Spin conditions in density-matrix bounds: InN at 4.2 Å, (6e, 7o)

The bond is stretched from 2.09 to 4.2 Å. H is the Coulomb Hamiltonian of 6 electrons in the 7 natural orbitals of a CASSCF/def2-SVP (core potential on In) solution, averaged equally over ³A₂ and ¹A₂, with 11 inner orbitals (6 a₁, 1 a₂, 2 b₁, 2 b₂) kept full. This finite model is defined by its integrals in double precision, and its lower bounds say nothing about the continuum.

Orbitals (C2v labels; main atomic weights):
1 (a₁): In 5sσ
2 (a₁): σ; N 2p 54%, In 5p 46%
3 (b₁), 4 (b₂): N 2pπ
5 (a₁): σ*; In 5p 54%, N 2p 46%
6 (b₁), 7 (b₂): In 5pπ

The determinant Φ with occupations |2211000⟩ and unpaired spins up lies at −243.3806 hartree. E is H's lowest triplet eigenvalue, in millihartree (mEh) from there, and −E will be called the correlation energy. How much does each way of imposing the spin tighten the lower bound, and can the bounds order the triplet and the singlet of this H?

Energy bounds are rounded outwards (lower ones down, upper ones up). The gaps and percentages that follow come from the printed numbers, and are rounded up where marked ≤.

⟨H⟩ is linear in the one- and two-electron density matrices (the moments), so its minimum under conditions that every state obeys is a lower bound, here certified in interval arithmetic. The minimizing moments are called the optimum. With annihilators a, occupations n = a†a and their total N, ⟨B†B⟩ ≥ 0 for any linear combination B of monomials aa (D), a†a† (Q) or a†a (G). For aaa (T1) or a†aa (T2), the three-electron terms cancel in ⟨B†B + BB†⟩ ≥ 0. T2′ is ⟨B†B + CC†⟩ ≥ 0, where C is of type a†aa and B adds single annihilators to it.

Full CI (148 ³A₂ functions) gives a state Ψ with the leading weights |2211000⟩ 0.436, |2111100⟩ 0.290, |2011200⟩ 0.238, |0211020⟩ 0.0079, |0211002⟩ 0.0079, |0111120⟩ 0.0053 and occupations 1.930, 1.205, 1.000, 1.000, 0.795, 0.035, 0.035. With such a weight, Φ may lie well above the Hartree–Fock determinant, which would make relative gaps look smaller. Ψ proves E ≤ −176.834 and is numerically exact, so a lower bound's gap to that is its own slack. The lowest singlet (¹A₁, led by |2220000⟩ 0.319, |2202000⟩ 0.319) is at most −74.040, the lowest quintet (⁵A₂, led by |2111100⟩ 0.965, |0111120⟩ 0.017) is at most −173.0 and the lowest septet (⁷B₂, led by |1111110⟩ 1.00) is at most −12.2.

With only ⟨X(N − 6)⟩ = 0, for X = 1 or a†a, every spin is admitted. ⟨X(S_z − 1)⟩ = 0 admits every S ≥ 1. ⟨S²⟩ = 2 on spin-averaged moments admits mixtures, such as 2/3 singlet and 1/3 quintet (2/3×0 + 1/3×6 = 2). Those trial states give 2/3×(−74.040) + 1/3×(−173.0) ≈ −107.0, which is above E, so this mixture does no harm. One can also fix ⟨S²⟩ together with any S_z of the triplet. In the top component, S_z = 1, which is Ψ's and has 4 ↑ and 2 ↓ electrons, ⟨S₋S₊⟩ = 2 − 1×2 = 0, so ⟨XS₊⟩ = 0 as well.

Lower bounds on E, with gaps over the correlation energy (– was not run):
imposed | moments | DQG | DQG+T1 | DQG+T1+T2′ | seconds | ⟨S²⟩ at DQG
no spin | 209 | −182.77 (3.4%) | −179.75 (1.6%) | −177.013 (0.10%) | 0.09/0.2/1.4 | 1.52
S², averaged | 209 | −182.62 (3.3%) | −179.35 (1.4%) | −177.013 (0.10%) | 0.1/0.2/0.9 | 2.00
S_z = 1 alone | 503 | −180.11 (1.9%) | −178.274 (0.81%) | – | 0.3/0.6 | 2.13
S², S_z = 0 | 503 | −182.61 (3.3%) | −179.23 (1.4%) | – | 0.3/0.8 | 2.00
S², S_z = 1, S₊ | 503 | −179.83 (1.7%) | −178.226 (0.79%) | −176.836 (≤ 0.0012%) | 0.5/0.7/4.1 | 2.00

The top component closes 48% of the averaged DQG gap.

With S_z = 1 alone, the DQG optimum breaks ⟨XS₊⟩ = 0 for X = a†₃↓a₃↑.
term of XS₊ | Ψ | that optimum
a†₁↑a†₃↓a₃↑a₁↓ | 0.000 | −0.005
a†₂↑a†₃↓a₃↑a₂↓ | −0.074 | −0.066
n₃↓ − n₃↑n₃↓ | 0.075 | 0.105
a†₃↓a†₄↑a₄↓a₃↑ | 0.075 | 0.105
a†₃↓a†₅↑a₅↓a₃↑ | −0.076 | −0.057
a†₃↓a†₆↑a₆↓a₃↑ | 0.000 | −0.005
a†₃↓a†₇↑a₇↓a₃↑ | 0.000 | −0.005
sum | 0.000 | 0.072

Even in the top component, the DQG optimum violates T1, for example on orbitals 1 [In 5sσ], 2 [σ], 5 [σ*] and 6 [In 5pπ]. Take B₁ = a₆↓a₂↓a₁↑ and B₂ = a₆↓a₅↑a₁↓ (braces are anticommutators).
rounded mean of | Ψ | DQG
{B₁†, B₁} = n₁↑n₂↓n₆↓ + (1−n₁↑)(1−n₂↓)(1−n₆↓) = 1 − n₁↑ − n₂↓ − n₆↓ + n₁↑n₂↓ + n₁↑n₆↓ + n₂↓n₆↓ | 0.008 | 0.006
{B₂†, B₂} = n₁↓n₅↑n₆↓ + (1−n₁↓)(1−n₅↑)(1−n₆↓) | 0.009 | 0.003
{B₁†, B₂} = [n₆↓ + (1−n₆↓)]a†₁↑a†₂↓a₅↑a₁↓ = a†₁↑a†₂↓a₅↑a₁↓ | 0.000 | 0.010
In the last column the cross term's size exceeds the Cauchy–Schwarz limit √(0.006×0.003) = 0.004. For B = B₁ − B₂, ⟨B†B + BB†⟩ = 0.006 + 0.003 − 2×0.010 = −0.011, against 0.017 in Ψ. Alone, this 2×2 block gives E ≥ −179.79, closing 1.3% of the gap.

There too, the DQG optimum violates T2, for example on orbitals 1 [In 5sσ] and 2 [σ]. For B = a†₁↓a₂↓a₁↑, {B†, B} = n₁↑(1−n₁↓)n₂↓ + (1−n₁↑)n₁↓(1−n₂↓) = n₁↓ − n₁↑n₁↓ + n₁↑n₂↓ − n₁↓n₂↓ has the rounded mean 0.000 in Ψ, but −0.008 in that optimum. Alone, this inequality gives E ≥ −179.77, closing 2.0% of the gap.

With averaged moments, the DQG optimum violates T1, for example on orbitals 2 [σ], 3 [N 2pπ] and 5 [σ*]. Take B₁ = a₃↑a₂↓a₂↑ and B₂ = a₅↑a₃↓a₂↑.
rounded mean of | averaged Ψ | DQG
{B₁†, B₁} = n₂↑n₂↓n₃↑ + (1−n₂↑)(1−n₂↓)(1−n₃↑) = 1 − n₂↑ − n₂↓ − n₃↑ + n₂↑n₂↓ + n₂↑n₃↑ + n₂↓n₃↑ | 0.349 | 0.453
{B₂†, B₂} = n₂↑n₃↓n₅↑ + (1−n₂↑)(1−n₃↓)(1−n₅↑) | 0.151 | 0.019
{B₁†, B₂} = [n₂↑ + (1−n₂↑)]a†₂↓a†₃↑a₅↑a₃↓ = a†₂↓a†₃↑a₅↑a₃↓ | 0.214 | 0.161
In the last column the cross term's size exceeds the Cauchy–Schwarz limit √(0.453×0.019) = 0.093. For B = B₁ − 2B₂, ⟨B†B + BB†⟩ = 0.453 + 4×0.019 − 4×0.161 = −0.115, against 0.097 in the averaged Ψ.

The singlet is bounded with averaged moments and ⟨S²⟩ = 0. With the top component's bounds and the two trial energies, that encloses its height above the triplet.
conditions | singlet ≥ | at least | at most
DQG | −84.09 | −84.09 − (−176.834) = 92.744 | −74.040 − (−179.83) = 105.790
DQG+T1 | −79.75 | −79.75 − (−176.834) = 97.084 | −74.040 − (−178.226) = 104.186
DQG+T1+T2′ | −76.28 | −76.28 − (−176.834) = 100.554 | −74.040 − (−176.836) = 102.796
DQG proves that the triplet is the lower of the two in these orbitals, and the last rung pins the splitting to a width of 2.242, or 2.2% of the trial energies' difference.